Six pairs in 12 uncorrelated levels, with a repulsion that is offset near the Fermi level

A grain has 12 twofold levels at ε₁, …, ε₁₂ = 0, 0.6, 1.4, 2.9, 4.8, 5.3, 5.5, 6.1, 8.5, 9.8, 9.9, 11. With b_i† creating a pair in level i and n_i = b_i†b_i = 0 or 1, H = Σ 2ε_i n_i − Σ G_ij b_i†b_j, where G_ij = 0.8 if both i and j lie in 5…8, and −0.8 otherwise. Bound the lowest energy E of 12 electrons that are all paired (924 states).

Bounds are rounded outwards (lower ones down, upper ones up). Gaps come from the printed numbers.

The best single filling of six levels gives E ≤ 30 + 1.6 = 31.6. Second-order perturbation theory lowers that by 0.8²/0.4 + 0.8²/1.4 + 0.8²/1.6 + 0.8²/2.6 + … (36 terms) ≈ 4.558, to 27.042, an uncertified estimate. ⟨H⟩ is linear in the positive matrix P_ij = ⟨b_i†b_j⟩ of trace 6, and a single pair's energies are ≥ 0.24, 1.51, 3.04, 5.43, …, so E ≥ 6·0.24 = 1.44. Yang's cap of 6·7/12 = 7/2 on P's eigenvalues gives E ≥ (7/2)·0.24 + (5/2)·1.51 ≥ 4.61.

Projected BCS gives E ≤ 27.740 and diagonalization gives E ≤ 27.153, a gain of 4.447 on the single filling, and gaps are shares of that. Minimizing ⟨H⟩ under more and more conditions that every state obeys (⪰ 0 marks a Gram matrix) gives lower bounds:
(1) P ⪰ 0, ⟨n_i⟩ ≤ 1 and Σ⟨n_i⟩ = 6 (78 moments, 30 ms): E ≥ 17.046, gap 227%. This optimum has |P(1,2)| = 1.00, above √((1 − ⟨n₁⟩)(1 − ⟨n₂⟩)) = √((1 − 1.00)(1 − 1.00)), which (2) forbids.
(2) Holes, ⟨b_i b_j†⟩ ⪰ 0 (78 moments, 40 ms): E ≥ 24.836, gap 52%.
(3) Positive density matrices for all 66 sets of two levels (144 moments, 0.2 s): E ≥ 24.836, no gain to these digits.
(4) ⟨n_i n_j⟩ ⪰ 0 and Σ_j ⟨n_i n_j⟩ = 6⟨n_i⟩ (144 moments, 0.2 s): E ≥ 26.932, gap 5.0%. This optimum violates (5), with the eigenvalue −0.030 at k = 8.
(5) The 24 matrices ⟨m b_i†b_j + (1 − m) b_j b_i†⟩ ⪰ 0, with m = n_k or 1 − n_k and i, j ≠ k (144 moments, 0.3 s): E ≥ 26.935, gap 4.9%.
(6) Both halves of (5) separately, with Σ_(k≠i,j) ⟨n_k b_i†b_j⟩ = 5 P_ij for i ≠ j (804 moments, 0.8 s): E ≥ 27.029, gap 2.8%.
At (5), dropping (2) gives 26.818, (3) gives 25.332 and (4) gives 26.816.

Some of the moments at some of these optima (uncertified), beside the trial states':
optimum | (1) | (2) | (4) | (6) | projected BCS | diagonalization
⟨n₁⟩ | 1.00 | 0.98 | 0.98 | 0.98 | 0.99 | 0.99
⟨n₃⟩ | 1.00 | 0.97 | 0.97 | 0.97 | 0.98 | 0.97
⟨n₄⟩ | 0.02 | 0.93 | 0.93 | 0.94 | 0.94 | 0.94
⟨n₅⟩ | 1.00 | 0.50 | 0.69 | 0.68 | 0.67 | 0.68
⟨n₆⟩ | 0.79 | 0.50 | 0.57 | 0.56 | 0.55 | 0.55
⟨n₇⟩ | 0.69 | 0.50 | 0.48 | 0.48 | 0.50 | 0.49
⟨n₈⟩ | 0.49 | 0.50 | 0.32 | 0.33 | 0.35 | 0.34
⟨n₉⟩ | 0.0002 | 0.06 | 0.03 | 0.03 | 0.01 | 0.02
⟨n₁₀⟩ | 0.0001 | 0.03 | 0.02 | 0.02 | 0.01 | 0.01
⟨n₁₂⟩ | 0.0001 | 0.02 | 0.01 | 0.01 | 0.01 | 0.01
P(6,1) | −0.89 | −0.08 | −0.06 | −0.06 | −0.06 | −0.06
P(6,5) | 0.89 | 0.50 | 0.24 | 0.26 | 0.30 | 0.29
P(6,7) | 0.74 | 0.50 | 0.40 | 0.38 | 0.33 | 0.33
P(6,8) | 0.62 | 0.50 | 0.31 | 0.31 | 0.31 | 0.30
P(6,12) | −0.01 | −0.08 | −0.06 | −0.05 | −0.04 | −0.05
P's top eigenvalue | 6.00 | 2.29 | 1.71 | 1.71 | 1.70 | 1.67

In all, E is 27.029 to 27.153, with the lower bound from step (6), whose own certificate isn't printed. Other sectors are bounded by separate runs of step (6) and of the trial states. A single electron added to level 7 blocks it and brings ε = 5.5, for an energy of 34.923 to 34.947, while 6 pairs have 27.029 to 27.153 and 7 have 38.390 to 38.434. The first minus the mean of the other two, an odd–even difference, is 2.129 to 2.238, so an unpaired electron in this level costs energy.